A sum of squares for free fermions on a ring of eight sites

The c are fermion operators, and n = c†c. There are N particles. Enclose the lowest eigenvalue E₀ of
  (a) H = −(c†₁c₂ + c†₁c₈ + c†₂c₃ + c†₃c₄ + c†₄c₅ + c†₅c₆ + c†₆c₇ + c†₇c₈ + h.c.); N = 2
  (b) H = −(2c†₁c₂ + c†₁c₈ + c†₂c₃ + c†₃c₄ + c†₄c₅ + 2c†₅c₆ + c†₆c₇ + 2c†₇c₈ + h.c.); N = 3

Bounds are rounded outwards (lower ones down, upper ones up). Unless stated otherwise, percentages come from the rounded numbers as printed.

(a) The aim is to write the energy as a constant plus squares A†A, whose means cannot be negative. H is unchanged by complex conjugation and the site permutations (1 2 3 4 5 6 7 8) and (1 3)(4 8)(5 7). Average the ground state over the group that these generate, and write ≃ between operators that then have equal means. Then H ≃ −16c†₁c₂. Take
  A₁ = c₁ − 2c₃ − 5c₄ + 10c₅ − 8c₆ + c₈
    A₁†A₁ = n₁ + 4n₃ + 25n₄ + 100n₅ + 64n₆ + n₈ − (2c†₁c₃ + 5c†₁c₄ − 10c†₁c₅ + 8c†₁c₆ − c†₁c₈ − 10c†₃c₄ + 20c†₃c₅ − 16c†₃c₆ + 2c†₃c₈ + 50c†₄c₅ − 40c†₄c₆ + 5c†₄c₈ + 80c†₅c₆ − 10c†₅c₈ + 8c†₆c₈ + h.c.) ≃ 195n₁ − 238c†₁c₂ + 20c†₁c₃ + 22c†₁c₄ + 10c†₁c₅
  A₂ = c†₁ + c†₂ + 2c†₃ + c†₄ + c†₅ + c†₆ + c†₇ + c†₈
    A₂†A₂ = 11 − n₁ − n₂ − 4n₃ − n₄ − n₅ − n₆ − n₇ − n₈ − (c†₁c₂ + 2c†₁c₃ + c†₁c₄ + c†₁c₅ + c†₁c₆ + c†₁c₇ + c†₁c₈ + 2c†₂c₃ + c†₂c₄ + c†₂c₅ + c†₂c₆ + c†₂c₇ + c†₂c₈ + 2c†₃c₄ + 2c†₃c₅ + 2c†₃c₆ + 2c†₃c₇ + 2c†₃c₈ + c†₄c₅ + c†₄c₆ + c†₄c₇ + c†₄c₈ + c†₅c₆ + c†₅c₇ + c†₅c₈ + c†₆c₇ + c†₆c₈ + c†₇c₈ + h.c.) ≃ 11 − 11n₁ − 20c†₁c₂ − 20c†₁c₃ − 20c†₁c₄ − 10c†₁c₅
  (Σn − 2) ≃ −2 + 8n₁, whose mean is 0
Let W = A₁†A₁ + A₂†A₂ − 23(Σn − 2), and compare it with the energy term by term:
operator | coefficient in W | in 16H
c†₁c₂ | −238 − 20 = −258 | −256
n₁ | 195 − 11 − 23·8 = 0 | 0
c†₁c₃ | 20 − 20 = 0 | 0
c†₁c₄ | 22 − 20 = 2 | 0
c†₁c₅ | 10 − 10 = 0 | 0
1 | 11 − 23·(−2) = 57 | 0
So 16H ≃ W − 57 + 2c†₁c₂ − 2c†₁c₄. As ⟨W⟩ ≥ 0 and products of n's have means in [0, 1] and the other terms in [−½, ½], E₀ ≥ (−57 − 1 − 1)/16 = −59/16 = −3.6875.

For an upper bound, take the product (unnormalized; a ket lists its sites' occupations, and its own creation operators stand in the order of those sites):
  3|1000⟩ + 2|0100⟩ + 2|0010⟩ + 3|0001⟩ on sites 1, 2, 7 and 8, with ⟨c†₁c₂⟩ = ⟨c†₇c₈⟩ = 3/13, ⟨c†₁c₈⟩ = 9/26
  2|1000⟩ + 3|0100⟩ + 3|0010⟩ + 2|0001⟩ on sites 3, 4, 5 and 6, with ⟨c†₃c₄⟩ = ⟨c†₅c₆⟩ = 3/13, ⟨c†₄c₅⟩ = 9/26
The blocks are created one after another. Between two of them, hopping has mean 0, and densities are independent. This gives −8·(3/13) − 4·(9/26) = −42/13 from the hopping. So ⟨H⟩ = −42/13 ≤ −3.2307.

Hence −3.6875 ≤ E₀ ≤ −3.2307, a gap of 14% of the energy that the trial state gains by hopping (3.231). Numerically (uncertified) E₀ ≈ −3.4142, so the lower bound has 60% of the slack. Of the unrounded lower bound's slack in the ground state, in shares rounded to add up, the squares in turn hold 29%, 17%, and the leftover terms 54%.

(b) H is unchanged by complex conjugation and the site permutation (1 6)(2 5)(3 4)(7 8). Average the ground state over the group that these generate, and write ≃ between operators that then have equal means. Then H ≃ −8c†₁c₂ − 4c†₁c₈ − 4c†₂c₃ − 2c†₃c₄ − 4c†₇c₈. Take
  A₁ = 4c₄ − 10c₅ + 8c₆ − c₇ − c₈
    A₁†A₁ = 16n₄ + 100n₅ + 64n₆ + n₇ + n₈ − (40c†₄c₅ − 32c†₄c₆ + 4c†₄c₇ + 4c†₄c₈ + 80c†₅c₆ − 10c†₅c₇ − 10c†₅c₈ + 8c†₆c₇ + 8c†₆c₈ − c†₇c₈ + h.c.) ≃ 64n₁ + 100n₂ + 16n₃ + 2n₇ − 160c†₁c₂ + 64c†₁c₃ − 16c†₁c₇ − 16c†₁c₈ − 80c†₂c₃ + 20c†₂c₇ + 20c†₂c₈ − 8c†₃c₇ − 8c†₃c₈ + 2c†₇c₈
  A₂ = 2c₃ − 3c₆ + 7c₇ − 6c₈
    A₂†A₂ = 4n₃ + 9n₆ + 49n₇ + 36n₈ − (6c†₃c₆ − 14c†₃c₇ + 12c†₃c₈ + 21c†₆c₇ − 18c†₆c₈ + 42c†₇c₈ + h.c.) ≃ 9n₁ + 4n₃ + 85n₇ − 12c†₁c₄ + 36c†₁c₇ − 42c†₁c₈ + 28c†₃c₇ − 24c†₃c₈ − 84c†₇c₈
  A₃ = 5c₁ − 9c₃ + 4c₄ + c₆ − 3c₈
    A₃†A₃ = 25n₁ + 81n₃ + 16n₄ + n₆ + 9n₈ − (45c†₁c₃ − 20c†₁c₄ − 5c†₁c₆ + 15c†₁c₈ + 36c†₃c₄ + 9c†₃c₆ − 27c†₃c₈ − 4c†₄c₆ + 12c†₄c₈ + 3c†₆c₈ + h.c.) ≃ 26n₁ + 97n₃ + 9n₇ − 82c†₁c₃ + 22c†₁c₄ + 10c†₁c₆ − 6c†₁c₇ − 30c†₁c₈ − 72c†₃c₄ − 24c†₃c₇ + 54c†₃c₈
  A₄ = 4c†₁ + 5c†₂ + c†₃ + 3c†₇ + 3c†₈
    A₄†A₄ = 60 − 16n₁ − 25n₂ − n₃ − 9n₇ − 9n₈ − (20c†₁c₂ + 4c†₁c₃ + 12c†₁c₇ + 12c†₁c₈ + 5c†₂c₃ + 15c†₂c₇ + 15c†₂c₈ + 3c†₃c₇ + 3c†₃c₈ + 9c†₇c₈ + h.c.) ≃ 60 − 16n₁ − 25n₂ − n₃ − 18n₇ − 40c†₁c₂ − 8c†₁c₃ − 24c†₁c₇ − 24c†₁c₈ − 10c†₂c₃ − 30c†₂c₇ − 30c†₂c₈ − 6c†₃c₇ − 6c†₃c₈ − 18c†₇c₈
  (Σn − 3) ≃ −3 + 2n₁ + 2n₂ + 2n₃ + 2n₇, whose mean is 0
Let W = 3A₁†A₁ + 3A₂†A₂ + 2A₃†A₃ + 2A₄†A₄ − 125(Σn − 3):
operator | in W | in 72H
c†₁c₂ | 3·(−160) + 2·(−40) = −560 | −576
c†₁c₈ | 3·(−16) + 3·(−42) + 2·(−30) + 2·(−24) = −282 | −288
c†₂c₃ | 3·(−80) + 2·(−10) = −260 | −288
c†₃c₄ | 2·(−72) = −144 | −144
c†₇c₈ | 3·2 + 3·(−84) + 2·(−18) = −282 | −288
n₃ | 3·16 + 3·4 + 2·97 + 2·(−1) − 125·2 = 2 | 0
c†₁c₃ | 3·64 + 2·(−82) + 2·(−8) = 12 | 0
c†₃c₈ | 3·(−8) + 3·(−24) + 2·54 + 2·(−6) = 0 | 0
c†₃c₇ | 3·(−8) + 3·28 + 2·(−24) + 2·(−6) = 0 | 0
n₂ | 3·100 + 2·(−25) − 125·2 = 0 | 0
c†₂c₈ | 3·20 + 2·(−30) = 0 | 0
c†₂c₇ | 3·20 + 2·(−30) = 0 | 0
n₁ | 3·64 + 3·9 + 2·26 + 2·(−16) − 125·2 = −11 | 0
c†₁c₇ | 3·(−16) + 3·36 + 2·(−6) + 2·(−24) = 0 | 0
n₇ | 3·2 + 3·85 + 2·9 + 2·(−18) − 125·2 = −7 | 0
c†₁c₄ | 3·(−12) + 2·22 = 8 | 0
c†₁c₆ | 2·10 = 20 | 0
1 | 2·60 − 125·(−3) = 495 | 0
So 72H ≃ W − 495 + 11n₁ − 2n₃ + 7n₇ − 16c†₁c₂ − 12c†₁c₃ − 8c†₁c₄ − 20c†₁c₆ − 6c†₁c₈ − 28c†₂c₃ − 6c†₇c₈. Thus E₀ ≥ (−495 − 2 − 8 − 6 − 4 − 10 − 3 − 14 − 3)/72 = −545/72 ≥ −7.5695.

For an upper bound, take the product:
  2|100⟩ + 2|010⟩ + |001⟩ on sites 1, 2 and 3, with ⟨c†₁c₂⟩ = 4/9, ⟨c†₂c₃⟩ = 2/9
  |11000⟩ + 2|10100⟩ + 3|10010⟩ + 3|10001⟩ + 2|01100⟩ + 7|01010⟩ + 7|01001⟩ + 6|00110⟩ + 6|00101⟩ + |00011⟩ on sites 4, 5, 6, 7 and 8, with ⟨c†₄c₅⟩ = 23/99, ⟨c†₅c₆⟩ = 43/99, ⟨c†₆c₇⟩ = 13/99, ⟨c†₇c₈⟩ = 47/99
This gives −4·(4/9) − 2·(2/9) − 2·(23/99) − 4·(43/99) − 2·(13/99) − 4·(47/99) = −652/99 from the hopping. So ⟨H⟩ = −652/99 ≤ −6.5858.

Hence −7.5695 ≤ E₀ ≤ −6.5858, a gap of 15% of the energy that the trial state gains by hopping (6.586). Numerically E₀ ≈ −6.9459, so the lower bound has 63% of the slack. The squares hold 3%, 1%, 1%, 9%, and the leftover terms 86%.